13 repelling beads joined by 17 springs

Classical beads a to m move in three dimensions. Each of the springs ab, ak, al, am, bc, cd, cl, cm, de, ef, fg, fi, fj, gh, hi, hj, hk has the energy r²/2, and each of the 78 pairs of beads adds 1/r, r being their distance. Springs can cross. Enclose the lowest energy E₀.

Bounds are rounded outwards (lower ones down, upper ones up), the best c down, and energies in other dimensions up. Unless stated otherwise, gaps come from the printed bounds.

For any w > 0, 1/r ≥ m(w) − wr²/2 with m = (3/2)w^(1/3), and equality at w = 1/r³. Giving each pair a weight w leaves Σ m(w) plus a quadratic form in the positions, with the matrix Ω = L − L(w), where L is the springs' graph Laplacian and L(w) that of the weights. So Ω ⪰ 0 proves E₀ ≥ Σ m(w).

Equal weights. The degrees are 4, 2, 4, 2, 2, 4, 2, 4, 2, 2, 2, 2, 2, and det(λ − L) = λ(λ − 2)⁴(λ⁴ − 13λ³ + 55λ² − 80λ + 19)(λ⁴ − 13λ³ + 55λ² − 84λ + 39). Its lowest nonzero root, 0.2923, must cover the eigenvalue 13w of L(w), so w = 0.02248 (rounded down) and E₀ ≥ 33.02.

Paths. There are 17, 23, 17, 21 pairs at graph distances D = 1, 2, 3, 4. Try w = c/D³. By Cauchy–Schwarz a pair's r² is at most D times the sum of r² along a shortest path, so it loads each spring there by c/D², shared equally among such paths. The loads, divided by c, are
ak hk: 1 + 4/4 + 7/9 + 12/16 = 3.5278
cd ef: 1 + 4/4 + 5/9 + 8/16 = 3.0556
de: 1 + 2/4 + 7/9 + 8/16 = 2.7778
ab al am gh hi hj: 1 + (7/3)/4 + (5/3)/9 + 4/16 = 2.0185
bc cl cm fg fi fj: 1 + (7/3)/4 + (5/3)/9 + 2/16 = 1.8935
Loads up to 1 keep Ω ⪰ 0, so c ≈ 0.2835. The unrounded c gives m ≈ 0.98535, 0.49268, 0.32845, 0.24634 and E₀ ≥ 38.83. Testing Ω directly allows c = 0.3914, for 43.24.

Free weights. E is convex in the Gram matrix of the beads, so its minimum in 12 dimensions is easy to find, and its unrounded distances give the best w, here rounded down.
pairs | D | r | w | m | r in 3D
ab al am gh hi hj | 1 | 1.278 | 0.479 | 1.1736 | 1.25–1.33
ak hk | 1 | 1.735 | 0.191 | 0.8638 | 1.75
bc cl cm fg fi fj | 1 | 1.259 | 0.5 | 1.1906 | 1.23–1.32
cd ef | 1 | 1.633 | 0.229 | 0.9177 | 1.65
de | 1 | 1.496 | 0.298 | 1.0019 | 1.51
ac fh | 2 | 1.538 | 0.274 | 0.9743 | 1.56
ah | 2 | 3.357 | 0.0264 | 0.4466 | 3.38
bd dl dm eg ei ej | 2 | 2.590 | 0.0575 | 0.5790 | 2.39–2.96
bk gk ik jk kl km | 2 | 2.726 | 0.0493 | 0.5500 | 2.54–3.07
bl bm gi gj ij lm | 2 | 1.527 | 0.28 | 0.9813 | 1.32–1.90
ce df | 2 | 2.965 | 0.0383 | 0.5056 | 2.99
ad eh | 3 | 2.653 | 0.0535 | 0.5652 | 2.68
ag ai aj bh hl hm | 3 | 4.167 | 0.0138 | 0.3598 | 3.91–4.64
be dg di dj el em | 3 | 3.704 | 0.0196 | 0.4044 | 3.44–4.19
cf | 3 | 4.093 | 0.0145 | 0.3658 | 4.12
ck fk | 3 | 2.813 | 0.0449 | 0.5331 | 2.85
ae dh | 4 | 3.473 | 0.0238 | 0.4315 | 3.51
af ch | 4 | 4.013 | 0.0154 | 0.3732 | 4.04
bf cg ci cj fl fm | 4 | 4.557 | 0.0105 | 0.3285 | 4.28–5.08
bg bi bj gl gm il im jl jm | 4 | 4.848 | 0.00877 | 0.3093 | 4.07–5.84
dk ek | 4 | 3.016 | 0.0364 | 0.4971 | 3.06
Ω has the diagonal 1.938, 0.284, 1.852, 1.09, 1.09, 1.852, 0.284, 1.938, 0.284, 0.284, 1.16, 0.284, 0.284, and exact elimination finds only the positive pivots 1.94, 0.144, 0.551, 0.471, 0.296, 0.300, 0.03, 0.08, 0.003, 0.003, 0.003, 0.002. So E₀ ≥ 49.32. Weights of 14 digits (0.01 s) give 49.35, and with the best of 150 descents in 3D,
49.35 ≤ E₀ ≤ 49.71.

Relative to the upper bound, the gap is 34% with equal weights, 22% with paths, 13% with the best c and 0.72% with free weights. The relaxed optimum spans 6 dimensions (numerically), with Σx² = 48.1, 9.52, 1.17, 1.17, 1.17, 1.17 along its principal axes. The trial has Σx² = 49.0, 9.84, 3.61. Of the gap, from unrounded values, 0.6% is the quadratic form Ω, and the tangents lose 99.4%, led by the rows of bl (52.6%), bd (10.2%) and bg (10.1%). The best energies found in 1D (67.19) and in 2D (51.23) obey the same bound.